The 5pπ level of LiH³⁺ at R = 5 bohr

An electron in ℝ³ has H = −½Δ − 3/r_A − 1/r_B in atomic units, with A and B fixed 5 apart. In ξ = (r_A+r_B)/5 and η = (r_B−r_A)/5, 5pπ has axial angular momentum m = 1, 3 nodes in ξ and no node in η. We enclose the 5pπ eigenvalue E.

Bounds are rounded outwards (lower ones down, upper ones up). Gaps and percentages come from the printed numbers, unless stated otherwise.

At R = 0 the level is the 5p state of charge 4, at −8/25. At large R, 5pπ becomes A's n = 5 parabolic state with n₁ = 3, n₂ = 0, at −9/50.

With E = −(2/25)p², 2r_Ar_B(H−E) splits into
X = −∂(ξ²−1)∂ + 1/(ξ²−1) + p²(ξ²−1) − 20ξ on ξ > 1 and Y = −∂(1−η²)∂ + 1/(1−η²) + p²(1−η²) − 10η on |η| < 1.
Let α be X's fourth eigenvalue, and β Y's lowest. Both grow with p, and they cancel at the p of 5pπ. So any p and λ with α ≥ λ ≥ −β prove E ≥ −(2/25)p², and the reverse inequalities prove the reverse.

For a lower bound take p = 1.82 and λ = 0, and put ν = 20/2p = 500/91 and x = 3.64(ξ−1). Expand in Laguerre functions, f = √x e^(−x/2) Σ cₖLₖ⁽¹⁾(x), whose squared norms go as the binomials C(k+1,1). X is the diagonal 7.28(k+1) − ν(ν−1) − 20, plus D†D with D = x d/dx + x/2 − 409/91, minus 1.82/(x+7.28). D†D is a sum of squares that link neighbouring k. The last term is −1/4 plus more squares, since f²x/(x+7.28) is the minimum of (f−d)² + xd²/7.28 over a second series d with coefficients dₖ. Dropping the squares that reach k ≥ 6 can only lower X. It leaves a diagonal tail ≥ 6.01 and this form, exact in the proof and rounded here:
−37.67c₀² − 60.77c₁² − 69.32c₂² − 63.30c₃² − 42.73c₄² − 7.591c₅² + (3.995c₀ + 2c₁)² + 2(2.995c₁ + 3c₂)² + 3(1.995c₂ + 4c₃)² + 4(0.9945c₃ + 5c₄)² + 5(−0.005495c₄ + 6c₅)² + 0.25(c₀ − d₀)² + 0.5(c₁ − d₁)² + 0.75(c₂ − d₂)² + (c₃ − d₃)² + 1.25(c₄ − d₄)² + 1.5(c₅ − d₅)² + 0.06868(d₀ − d₁)² + 0.2060(d₁ − d₂)² + 0.4121(d₂ − d₃)² + 0.6868(d₃ − d₄)² + 1.030(d₄ − d₅)².
Gaussian elimination, here and below on the exact form, gives the pivots 0.319 (d₀), −21.7 (c₀), 0.760 (d₁), −35.7 (c₁), 1.31 (d₂), −30.1 (c₂), 1.97 (d₃), 7.94 (c₃), 2.71 (d₄), 8.70 (c₄), 2.14 (d₅), 173 (c₅). Each negative one counts an eigenvalue under λ, and with 3 negative pivots, α ≥ 0.

On series Σ (2l+1)uₗPₗ⁽¹⁾(η) of associated Legendre functions, Y has the form Σ C(l+1,2)[(2l+1)(l²+l−10)uₗ² + 10(l+2)(uₗ−uₗ₊₁)² + 3.3124(l+2)(l+3)(uₗ−uₗ₊₂)²/(2l+3)]. Dropping the squares that reach l ≥ 5 leaves a tail ≥ 20 and this symmetric 4×4 band matrix:
l | diagonal | to l+1 | to l+2 | pivot
1 | 13.95 | −30 | −7.950 | 13.9
2 | 118.4 | −120 | −28.39 | 53.9
3 | 511.9 | −300 | – | 159
4 | 1228 | – | – | 339
With no negative pivot, β ≥ 0 and E ≥ −(2/25)(1.82)² ≥ −0.2650.

For an upper bound keep every square, but set the coefficients with k ≥ 6 or l ≥ 5 to zero, which can only raise α and β. At p = 1.8, λ = −0.45 and ν = 50/9, X + 0.45 gives
−37.91c₀² − 61.42c₁² − 70.53c₂² − 65.23c₃² − 45.54c₄² − 11.45c₅² + (4.056c₀ + 2c₁)² + 2(3.056c₁ + 3c₂)² + 3(2.056c₂ + 4c₃)² + 4(1.056c₃ + 5c₄)² + 5(0.05556c₄ + 6c₅)² + 6(−0.9444c₅)² + 0.25(c₀ − d₀)² + 0.5(c₁ − d₁)² + 0.75(c₂ − d₂)² + (c₃ − d₃)² + 1.25(c₄ − d₄)² + 1.5(c₅ − d₅)² + 0.06944(d₀ − d₁)² + 0.2083(d₁ − d₂)² + 0.4167(d₂ − d₃)² + 0.6944(d₃ − d₄)² + 1.042(d₄ − d₅)² + 1.458d₅²,
with pivots 0.319 (d₀), −21.4 (c₀), 0.763 (d₁), −35.5 (c₁), 1.32 (d₂), −30.2 (c₂), 1.98 (d₃), 7.66 (c₃), 2.72 (d₄), −2.48 (c₄), 3.60 (d₅), 176 (c₅), so α < −0.45. Y − 0.45 gives Σ C(l+1,2)[(2l+1)(l²+l−10.45)uₗ² + 10(l+2)(uₗ−uₗ₊₁)² + 3.24(l+2)(l+3)(uₗ−uₗ₊₂)²/(2l+3)], which is about −12 at (u₁, u₂, u₃, u₄) = (28, 11, 3, 1). So β < 0.45 and E < −0.2592.

Keeping N Laguerre and L Legendre terms, and tuning p, gives these bounds on E. The spreads are the distances between the two bounds on α, and on β, at the true p.
N | L | α spread | β spread | lower | upper | gap/(−E) | time
0 | 0 | – | – | −0.504 | none | – | 7 ms
5 | 2 | 2 | 6 | −0.310 | −0.251 | 23% | 10 ms
6 | 4 | 1×10⁻⁵ | 0.3 | −0.2624 | −0.2600 | 0.92% | 10 ms
6 | 6 | 1×10⁻⁵ | 0.0009 | −0.2602095 | −0.2602020 | 0.0029% | 9 ms
6 | 8 | 1×10⁻⁵ | 7×10⁻⁷ | −0.260202414 | −0.260202330 | 3.2×10⁻⁵% | 7 ms
8 | 8 | 9×10⁻⁸ | 7×10⁻⁷ | −0.2602023847 | −0.2602023784 | 2.4×10⁻⁶% | 8 ms
The first row, with no squares, solves 16p + 10/p − 100/p² = 28.25. With long cuts but one whole group of squares omitted, the bound is −0.386 without D†D (48% too low), −0.310 without 10(1−η) (19% too low), −0.277 without p²(1−η²) (6.5% too low) and −0.26091 without the differences of the dₖ (0.27% too low).

Uncertified, the eigenfunctions of X and Y for 5pπ have ⟨ξ⟩ = 2.712, ⟨ξ²⟩ = 10.37, ⟨η⟩ = 0.609 and ⟨η²⟩ = 0.439. So ⟨1/r_A⟩ = (2/5)(2.712 + 0.609)/(10.37 − 0.439) = 0.134, ⟨1/r_B⟩ = (2/5)(2.712 − 0.609)/(10.37 − 0.439) = 0.0847. Their unrounded values give ⟨−½Δ⟩ = 0.226 and, by the virial theorem, dE/dR = 0.0069.

Changing the number of ξ nodes from 3, cuts that reach a gap of 0.01% before rounding give:
level | ξ, η nodes | p | N | L | E
2pπ | 0, 0 | 4.1 | 2 | 8 | [−1.3212, −1.3210]
3pπ | 1, 0 | 2.8 | 3 | 7 | [−0.64711, −0.64708]
4pπ | 2, 0 | 2.2 | 4 | 6 | [−0.38883, −0.38878]
5pπ | 3, 0 | 1.8 | 6 | 6 | [−0.26021, −0.26020]
6pπ | 4, 0 | 1.5 | 9 | 6 | [−0.18652, −0.18651]
Written as −16/(2(n−δ)²), their midpoints have the quantum defects δ ≈ −0.461, −0.516, −0.536, −0.545 and −0.549.